The Hartree–Fock weight in H₂CBr, from energy moments

H₂CBr is planar (yz), with C–Br in that order along the twofold axis z. It has C–H = 1.09 Å, C–Br = 1.86 Å and ∠HCBr = 118°. Ĥ is the Coulomb Hamiltonian of 11 electrons (32 more are frozen) in 9 orbitals: 10a₁² 4b₂² 11a₁² 4b₁² 5b₂² 5b₁¹ of Hartree–Fock (ROHF) in cc-pVDZ, and the 3 virtual combinations closest to the STO-3G space. Its rounded integrals define a finite-basis problem, not the continuum one. Energies are in mEh, with totals counted from E(ROHF) = −2611.362 Eh. The spin-averaged Fock levels are 10a₁ −856 (42% on C), 4b₂ −628 (52% on C), 11a₁ −535 (56% on Br), 4b₁ −444 (94% on Br), 5b₂ −412 (93% on Br), 5b₁ −123 (94% on C), 12a₁ 310 (52% on C), 13a₁ 584 (52% on H) and 6b₂ 668 (53% on H). Percentages are uncertified weights of orbitals on sets of like atoms and, below, of vectors in excitations i → a of the ROHF determinant (only the largest are listed).

ψ is the lowest of 1496 ²B₁ states (in C₂v), with energy E₀. Bound w = |⟨Φ|ψ⟩|², for the ROHF determinant Φ, from its Lanczos coefficients a_k (diagonal) and b_k, which encode its energy moments, and a sharp floor under the second level. Bounds are rounded outwards. Widths are taken from the printed bounds; other table entries, intermediate steps and diagnostics use unrounded values.

As exceptions, (V/D)², the share of the variance and the share of the slack come from the printed numbers.

The second ²B₁ level (88% 4b₁ → 5b₁), rounded down, is β = 206. A verified Cholesky factorization of Ĥ − β plus a rank-one term proves that only ψ lies below it (this step needs the whole matrix, and is not timed below). So w is Φ's whole weight below 206. These are the heaviest excitations in ψ, each with the norm V and mean energy D of its part of ĤΦ, and the first-order weight (V/D)² (all uncertified):
excitation | coupling V | energy D | (V/D)² | weight in ψ
11a₁² → 12a₁² | 99 | 1082 | 0.0084 | 0.0067
11a₁ 4b₁ → 5b₁ 12a₁ | 60 | 984 | 0.0037 | 0.0039
4b₂² → 6b₂² | 108 | 1825 | 0.0035 | 0.0033
10a₁ 4b₂ → 13a₁ 6b₂ | 99 | 2172 | 0.0021 | 0.0028
4b₂ 11a₁ → 13a₁ 6b₂ | 77 | 1850 | 0.0017 | 0.0022

Their V² make up 48% of the variance, b₁² = 292.81². With a₁ = 0, Cantelli's inequality gives w ≥ 206²/(206² + 292.81²) ≈ 0.331. Next, a₂ = 1711.68, so the Ritz values are 855.84 ∓ √(855.84² + 292.81²) = −48.70 and 1760.38. As E₀ is below the first, averaging (Ĥ − 1760.38)² in Φ gives w ≤ (292.81² + 1760.38²)/1809.08² ≈ 0.974 (Gauss). For the other side, the pivots of the Lanczos matrix minus β start from d₁ = −206, with d₂ = 1711.68 − 206 + 292.81²/206 = 1921.9. Closing the chain with a* = β + b₂²/d₂ = 206 + 576.74²/1921.9 = 379.1 makes β an eigenvalue, with the levels −80.3, 206 and 1965 (Gauss–Radau) and the lowest eigenvector (1, −0.2742, 0.3443). No spectrum with these moments has less weight below β (Chebyshev–Markov–Stieltjes), so w ≥ 1/(1 + 0.2742² + 0.3443²) ≈ 0.837.

Repeating this for 10 steps (23 ms to find a_k and b_k), the lowest levels also enclose E₀ (Lehmann, Ritz). The last column uses the uncertified w = 0.95999:
k | a_k | b_k | d_k | a* | E₀ ≥ | E₀ ≤ | w ≥ | w ≤ | width/(1 − w)
1 | 0 | 293 | −206 | −210 | −416.2 | 0 | 0.331 | 1 | 17
2 | 1712 | 577 | 1922 | 379 | −80.3 | −48.7 | 0.837 | 0.974 | 3.4
3 | 2368 | 1251 | 1989 | 993 | −60.5 | −52.6 | 0.925 | 0.967 | 1.0
4 | 2766 | 1293 | 1773 | 1149 | −56.5 | −54.0 | 0.947 | 0.964 | 0.42
5 | 3642 | 1811 | 2493 | 1521 | −55.25 | −54.36 | 0.9555 | 0.9622 | 0.17
6 | 3539 | 1936 | 2018 | 2065 | −54.94 | −54.52 | 0.9578 | 0.9614 | 0.090
7 | 4750 | 2339 | 2686 | 2243 | −54.80 | −54.59 | 0.9590 | 0.9610 | 0.050
8 | 4562 | 2331 | 2319 | 2550 | −54.75 | −54.63 | 0.9595 | 0.9607 | 0.030
9 | 4636 | 2137 | 2086 | 2396 | −54.718 | −54.665 | 0.95978 | 0.96041 | 0.016
10 | 4453 | 2294 | 2057 | 2764 | −54.708 | −54.680 | 0.95989 | 0.96025 | 0.0090

At k = 3, 83% of the slack is in the lower bound, whose spectrum puts 0.048 at 206. The true second level has 0.0019, and the heaviest excited levels have 0.0019 at 207 (88% 4b₁ → 5b₁), 0.0029 at 640 (33% 4b₂ → 6b₂) and 0.0038 at 1046 (46% 11a₁² → 12a₁²), uncertified. Lowering β to 76 or −3 would leave w ≥ 0.834 or 0.484. Knowing E₀ = −54.70 would give Eckart's w ≥ 206/260.70 ≈ 0.790, and Gordon's w ≤ 1/(1 + (54.70/292.81)²) ≈ 0.967, and then [0.944, 0.963] at k = 2, [0.9555, 0.9611] at k = 3 and [0.9587, 0.9606] at k = 4.

Varying C–Br, with new orbitals each time:
C–Br | b₁ | a₂ | b₂ | β | w ≥ (Cantelli) | w at k = 2 | w later | heaviest excitation
1.60 Å | 295 | 1811 | 572 | 238 | 0.394 | [0.872, 0.976] | [0.9644, 0.9683] at k = 5 | 0.33% 11a₁ 4b₁ → 5b₁ 12a₁
1.86 Å | 293 | 1712 | 577 | 206 | 0.331 | [0.837, 0.974] | [0.9578, 0.9614] at k = 6 | 0.67% 11a₁² → 12a₁²
2.20 Å | 294 | 1594 | 630 | 160 | 0.229 | [0.742, 0.970] | [0.9375, 0.9408] at k = 8 | 2.2% 11a₁² → 12a₁²
2.50 Å | 293 | 1520 | 680 | 106 | 0.116 | [0.584, 0.967] | [0.8984, 0.9026] at k = 10 | 4.7% 11a₁² → 12a₁²
3.00 Å | 262 | 1404 | 756 | 18 | 0.004 | [0.167, 0.969] | [0.7707, 0.7753] at k = 16 | 11% 11a₁² → 12a₁²

So w falls at each step from 1.60 Å to 3.00 Å.